Temple and Lehmann bounds for the Debye-screened Cornell potential for charmonium in the s wave

In the continuum in three dimensions, H = −0.625∇² + V(r), in GeV and GeV⁻¹, for two quarks of mass 1.6, with V(r) = −0.5e^(−0.4r)/r + 0.5(1 − e^(−0.4r)). Bound the lowest level E with ℓ = 0, using N-term polynomials in r times r e^(−0.6r) or in r² times r e^(−0.1r²) as reduced radial functions. Errors are relative to the binding energy below V(∞) = 0.5.

Bounds are rounded outwards (lower ones down, upper ones up). Errors and the gap come from the printed numbers.

Temple's bound, E ≥ ⟨H⟩ − σ²/(ρ − ⟨H⟩) with σ² = ⟨H²⟩ − ⟨H⟩², follows from (H − E)(H − ρ) ≥ 0. It needs a ρ above ⟨H⟩ and no higher than the rest of this sector's spectrum. Bargmann's limit on the number of levels, ∫ r max(0.5 − V, 0) dr/0.625 ≈ 7.000, doesn't exclude a second one, but a validated node count does, so ρ = 0.5. For reference, node counting gives 0.342886899 < E < 0.342886900. The tables give the N-term Ritz upper bound, that state's variance and Temple bound, and Lehmann's lower bound. Brackets give errors from the middle of the node count's interval.

For u = r e^(−0.6r), Hu/u = 0.75/r + 0.275 − 0.5e^(−0.4r)/r − 0.5e^(−0.4r). ⟨1/r⟩ = 3/5 = 0.6, ⟨e^(−0.4r)/r⟩ = 27/80 = 0.3375 and ⟨e^(−0.4r)⟩ = 27/64 = 0.421875, so ⟨H⟩ ≈ 0.345313. The square is 0.5625/r² + 0.4125/r + 0.075625 − 0.75e^(−0.4r)/r² − 1.025e^(−0.4r)/r − 0.275e^(−0.4r) + 0.25e^(−0.8r)/r² + 0.5e^(−0.8r)/r + 0.25e^(−0.8r), so ⟨H²⟩ ≈ 0.4050000 + 0.2475000 + 0.0756250 − 0.4050000 − 0.3459375 − 0.1160156 + 0.1080000 + 0.1080000 + 0.0540000 ≈ 0.131172 and σ² ≈ 0.011931. Temple subtracts 0.011931/0.15469 ≈ 0.07713.
With u normalized and ru added, the matrices of 1, H and H² are S ≈ [[1, 2.5], [2.5, 8.33333]], H ≈ [[0.345313, 0.831055], [0.831055, 3.40739]] and G ≈ [[0.131172, 0.205158], [0.205158, 1.87674]]. From the unrounded entries, Ritz's equation is λ² − 1.022266λ + 0.2332619 ≈ 0. Lehmann's bound, the best Temple bound in the span, is the root below ρ of det(G − ρH − λ(H − ρS)), here λ² − 2.954233λ + 0.8858051 ≈ 0.
N | Ritz | its σ² | its Temple bound | Lehmann
1 | 0.3454 (1.6%) | 0.0119 | 0.268 (48%) | 0.268 (48%)
2 | 0.34382 (0.59%) | 0.00461 | 0.314 (18%) | 0.3386 (2.7%)
3 | 0.34309 (0.13%) | 0.00101 | 0.3366 (4.0%) | 0.34215 (0.47%)
4 | 0.342907 (0.013%) | 0.0000835 | 0.34237 (0.33%) | 0.342850 (0.023%)
6 | 0.342886982 (0.000053%) | 2.36×10⁻⁶ | 0.342871 (0.010%) | 0.3428838 (0.0020%)
8 | 0.342886936 (0.000023%) | 8.21×10⁻⁷ | 0.3428817 (0.0033%) | 0.34288647 (0.00027%)
At N = 8 (70 ms), the Ritz state's innermost 1% of probability carries 89% of σ², and its outermost 1% carries under 1%.

For u = r e^(−0.1r²), Hu/u = 0.875 − 0.025r² − 0.5e^(−0.4r)/r − 0.5e^(−0.4r). ⟨r²⟩ = 7.5, ⟨e^(−0.4r)/r⟩ ≈ 0.247111 and ⟨e^(−0.4r)⟩ ≈ 0.396677, so ⟨H⟩ ≈ 0.365606. The square is 0.765625 − 0.04375r² + 0.000625r⁴ − 0.875e^(−0.4r)/r − 0.875e^(−0.4r) + 0.025r e^(−0.4r) + 0.025r²e^(−0.4r) + 0.25e^(−0.8r)/r² + 0.5e^(−0.8r)/r + 0.25e^(−0.8r), so ⟨H²⟩ ≈ 0.7656250 − 0.3281250 + 0.0585938 − 0.2162223 − 0.3470924 + 0.0209720 + 0.0534050 + 0.0458246 + 0.0690148 + 0.0455467 ≈ 0.167542 and σ² ≈ 0.033874. Temple subtracts 0.033874/0.13439 ≈ 0.2521.
Adding r²u gives S ≈ [[1, 7.5], [7.5, 93.75]], H ≈ [[0.365606, 2.73121], [2.73121, 46.4144]] and G ≈ [[0.167542, 1.11211], [1.11211, 27.6214]]. From the unrounded entries, Ritz's equation is λ² − 1.05925λ + 0.253596 ≈ 0. Lehmann's is λ² − 1.12980λ + 0.134855 ≈ 0.
N | Ritz | its σ² | its Temple bound | Lehmann
1 | 0.366 (15%) | 0.0339 | 0.113 (146%) | 0.113 (146%)
2 | 0.366 (15%) | 0.0336 | 0.115 (145%) | 0.135 (132%)
3 | 0.3507 (5.0%) | 0.0278 | 0.164 (114%) | 0.215 (81%)
4 | 0.3503 (4.7%) | 0.0281 | 0.162 (115%) | 0.218 (79%)
6 | 0.3468 (2.5%) | 0.0255 | 0.180 (104%) | 0.245 (62%)
8 | 0.3455 (1.7%) | 0.0236 | 0.192 (96%) | 0.259 (53%)
At N = 8 (2.4 s), the Ritz state's innermost 1% of probability carries 81% of σ², and its outermost 1% carries 1%.

With ρ = 0.5, the tables give at best 0.34288647 ≤ E ≤ 0.342886936, a gap of 0.00030%.